Free energy of a lattice gas with plaquette interactions

Each site of the infinite square lattice is empty (0) or occupied (1). Every 2×2 block has Boltzmann weight 2 with no particle; 1 with one particle, just a diagonal pair or three particles; and is otherwise forbidden. Bound κ = lim Z^(1/N), where Z sums these weights on a rectangle of N sites with free boundaries. The free energy per site is −kT ln κ.

Bounds are rounded outwards (lower ones down, upper ones up). Gaps and percentages come from the printed numbers.

Let λₙ and μₙ be the growth factors of Z per row on an open strip and on a cylinder, with rows of n sites. Building Z column by column instead uses a matrix S that is symmetric, because the weights are mirror symmetric. Rayleigh's principle for S, with half of a strip as trial vector, gives κ^(n−m) ≥ λₙ/λₘ for odd m < n, and tr Sⁿ gives κⁿ ≤ μₙ for even n (Calkin–Wilf).

Each growth factor is the top eigenvalue of a transfer matrix T. Rows equivalent under spatial symmetry form one class. Entry (i, j) sums the weights of all rows of class j that can follow one of class i. Rows that are forbidden, or that nothing can follow, are left out.

Strip of 1, on 0, 1: T = [1 1; 1 1], so λ₁ = 2.
Strip of 2, on 00, 01, 11: T = [2 2 0; 1 1 1; 0 2 0] has the characteristic factor x² − 2x − 4, so λ₂ = 1 + √5 ≈ 3.2361.
Cylinder of 2, joined both ways round, on 00, 01, 11: T = [4 2 0; 1 1 1; 0 2 0] has the characteristic factor x³ − 5x² + 8, so μ₂ ≈ 4.6262.
Strip of 3, on 000, 001, 010, 011, 101, 111: T = [4 4 1 0 1 0; 2 1 1 1 0 0; 1 2 0 0 1 1; 0 1 0 1 1 0; 1 0 1 2 0 1; 0 0 1 0 1 0] maps (30, 14, 11, 4, 8, 3) to (195, 89, 69, 26, 52, 19), so 69/11 ≤ λ₃ ≤ 52/8. Numerically, λ₃ ≈ 6.4450.
Cylinder of 3, on 000, 001, 011: T = [8 6 0; 2 2 0; 0 0 2] has the characteristic factor x² − 10x + 4, so μ₃ = 5 + √21 ≈ 9.5826.
Strip of 4, on 0000, 0001, 0010, 0011, 0101, 0110, 0111, 1001, 1011, 1111: T = [8 8 4 0 2 0 0 2 0 0; 4 2 3 2 1 0 0 0 1 0; 2 3 1 0 1 0 1 1 0 0; 0 2 0 0 1 1 0 1 0 0; 1 1 1 1 1 0 1 0 1 1; 0 0 0 2 0 0 0 0 2 0; 0 0 1 0 1 0 0 0 1 0; 2 0 2 2 0 0 0 0 0 0; 0 1 0 0 1 1 1 0 1 0; 0 0 0 0 2 0 0 0 0 0], so λ₄ ≈ 13.583.
Cylinder of 4, on 0000, 0001, 0011, 0101, 0111, 1111: T = [16 16 0 2 0 0; 4 5 0 1 1 0; 0 0 2 0 0 0; 1 2 0 1 2 1; 0 1 0 1 1 0; 0 0 0 2 0 0] has the characteristic factor x⁴ − 23x³ + 50x² + 60x − 80, so μ₄ ≈ 20.416.
Cylinder of 6, on 000000, 000001, 000011, 000101, 000111, 001001, 001011, 001111, 010101, 010111, 011011, 011111, 111111: T = [64 96 0 24 0 12 0 0 2 0 0 0 0; 16 28 0 9 4 4 0 0 1 1 0 0 0; 0 0 8 0 0 0 6 0 0 0 0 0 0; 4 9 0 5 4 1 0 0 1 2 0 1 0; 0 4 0 4 0 1 0 0 1 0 1 0 0; 4 8 0 2 2 2 0 0 0 0 0 0 0; 0 0 3 0 0 0 3 1 0 0 0 0 0; 0 0 0 0 0 0 2 0 0 0 0 0 0; 1 3 0 3 3 0 0 0 1 3 0 3 1; 0 1 0 2 0 0 0 0 1 1 1 1 0; 0 0 0 0 2 0 0 0 0 2 2 0 0; 0 0 0 1 0 0 0 0 1 1 0 0 0; 0 0 0 0 0 0 0 0 2 0 0 0 0], so μ₆ ≈ 92.187.

Each eigenvalue lies between a Rayleigh quotient and the largest ratio (Tv)ᵢ/vᵢ of a positive vector (Collatz–Wielandt), and what follows uses those enclosures unrounded, or the exact values. The table takes the best m, and gives the least gap so far in ln κ over the estimated entropy, Δ ≈ 0.216 per site.
n | m | κ ≥ | κ ≤ | gap/Δ | time
2 | 1 | 1.6180 | 2.1509 | 132% | <0.01 s
3 | 1 | 1.7951 | – | 84% | <0.01 s
4 | 3 | 2.1075 | 2.1257 | 4.0% | <0.01 s
5 | 3 | 2.1155 | – | 2.2% | <0.01 s
6 | 5 | 2.12520 | 2.12543 | 0.050% | <0.01 s
7 | 5 | 2.12529 | – | 0.030% | <0.01 s
8 | 7 | 2.1254127 | 2.1254155 | 0.00061% | <0.01 s
9 | 7 | 2.1254138 | – | 0.00037% | <0.01 s
10 | 9 | 2.125415251 | 2.125415286 | 7.6×10⁻⁶% | <0.01 s
11 | 9 | 2.125415264 | – | 4.8×10⁻⁶% | <0.01 s

Parity matters here: μ₃^(1/3) = 2.1240 is below κ. In ln κ, the row n = 4 lies 3.9% of Δ below the best lower bound and 0.062% above the best upper one, whereas the naive λ₄^(1/4) = 1.920 lies 47% below the lower.

Altogether 2.125415264 ≤ κ ≤ 2.125415286, so 0.7539672016 ≤ ln κ ≤ 0.7539672120. Averaging each interaction independently, like Pauling, gives κ ≈ 2 × 3/4 = 1.5000, whose logarithm lies 161% of Δ below the lower bound.